Is XeCl₂ linear or bent?

Let ρ be the departure of the Cl–Xe–Cl angle of XeCl₂ from 180°, in radians, and model the bend as motion in a whole plane with radius ρ. In cm⁻¹,

H = −0.231∇² + V, V = 13167ρ² − 4722ρ⁴ + 832ρ⁶.

V (with its sixth-order term set by hand, so that it rises far out) was fitted to CCSD(T)/def2-TZVPP energies along a relaxed scan to ρ = 0.8 (rms error 5 cm⁻¹), and K = 0.231 comes from the mass-weighted length of that path's inner part; the rounded numbers define H. Its levels E(n, ℓ) have n radial nodes and angular momentum ℓ. Bound γ = 1 − 4[E(0,1) − E(0,0)]/[E(1,0) − E(0,0)], which is −1 for a harmonic linear molecule and +1 for a rigidly bent one. All claims are about this model, not about experiment.

Bounds, including derived ones, are rounded outwards (lower ones down, upper ones up). Slacks come from the printed numbers.

V is lowest at 180°, with harmonic quantum 2√(0.231·13167) = 110.3. Put t = ρ². The uncertainty relation in sector ℓ is ⟨−∇²⟩⟨t⟩ ≥ (ℓ + 1)², so a line under V(t) gives a bound. V exceeds its tangent at t = b by (−4722 + 1664b + 832t)(t − b)², which is nonnegative only for b ≥ 2.83. For ℓ = 0, b = 2.83775 gives −0.13 + 2√(0.231·6467.1404), so E(0,0) ≥ 77. For ℓ = 1, b = 2.83775 gives −0.13 + 4√(0.231·6467.1404), so E(0,1) ≥ 154. For ℓ = 2, b = 2.83775 gives −0.13 + 6√(0.231·6467.1404), so E(0,2) ≥ 231.

From above, the radial function ρ^p exp(−kt) has ⟨tʲ⟩ = (p + 1)…(p + j)/(2k)ʲ and kinetic energy 2Kk(1 + ℓ²/p), or 2Kk at ℓ = 0. For ℓ = 0, p = 0 and k = 119 give kinetic energy 54.97800 and ⟨V⟩ = 55.32353 − 0.16673 + 0.00037, so E(0,0) ≤ 110.1352. For ℓ = 1, p = 1 and k = 119 give kinetic energy 109.95600 and ⟨V⟩ = 110.64706 − 0.50018 + 0.00148, so E(0,1) ≤ 220.1044. For ℓ = 2, p = 2 and k = 119 give kinetic energy 164.93400 and ⟨V⟩ = 165.97059 − 1.00035 + 0.00370, so E(0,2) ≤ 329.9080.

Barta's bound, the least local energy Hψ/ψ of a nodeless radial function, can follow the shape of V. The function exp(−56t)(1 + 1.24t)^(−51) has local energy

(110.178 + 157.729t + 12710.2t² + 4911.57t³ − 5197.19t⁴ + 1279.28t⁵)/(1 + 1.24t)²,

which dips to 109.915 at t = 0.0046. The table gives its minimum, checked by Sturm's theorem, and each bound's slack, which is its distance to the opposite bound in the last row of the final table, relative to the zero-point energy 110.1.

ℓ | Barta's function | bound | slack | slack of the tangent | slack from above
0 | exp(−56t)(1 + 1.24t)^(−51) | 109.91 | 0.20% | 30% | 8.2×10⁻⁵%
1 | ρ exp(−67.6t)(1 + 0.86t)^(−60) | 219.93 | 0.16% | 60% | 0.00040%
2 | ρ² exp(−70.23t)(1 + 1.01t)^(−48) | 329.01 | 0.81% | 90% | 0.0017%

E(1,0) has a node, so Barta's bound does not reach it. Write V = −871.276 + 6770.76ρ² + (103.6 + 832ρ²)(ρ² − 2.9)², and replace the square of R = ρ² − 2.9 by RPR ≤ R², where P projects on N states of the oscillator in front (and likewise for ρR, with ρ times those states), as Bazley and Fox do. That lowers every level and leaves a finite matrix. With Ritz values from above, in N + 2 states:

N | E(0,0) | E(0,1) | E(0,2) | E(1,0) | γ | time
2 | [−405, 111] | [−329, 221] | [−254, 330] | [−318, 330] | no bound | 10 ms
4 | [−32, 111] | [41, 221] | [115, 330] | [−2, 330] | no bound | 10 ms
6 | [110.13510, 110.13512] | [220.10393, 220.10397] | [329.90604, 329.90618] | [314, 330] | [−1.16, −1.00] | 20 ms
8 | [110.13511, 110.13512] | [220.10396, 220.10397] | [329.90617, 329.90618] | [329.73990, 329.73991] | [−1.00304, −1.00303] | 20 ms

So in this model XeCl₂ is close to the linear limit. E(1,0) − E(0,2), which is zero for an oscillator, lies in [−0.16628, −0.16626].

Gaps and ratios use the printed bounds unless stated. Intermediate decimals and uncertified values are each rounded from full precision. The verdict uses the row N = 8.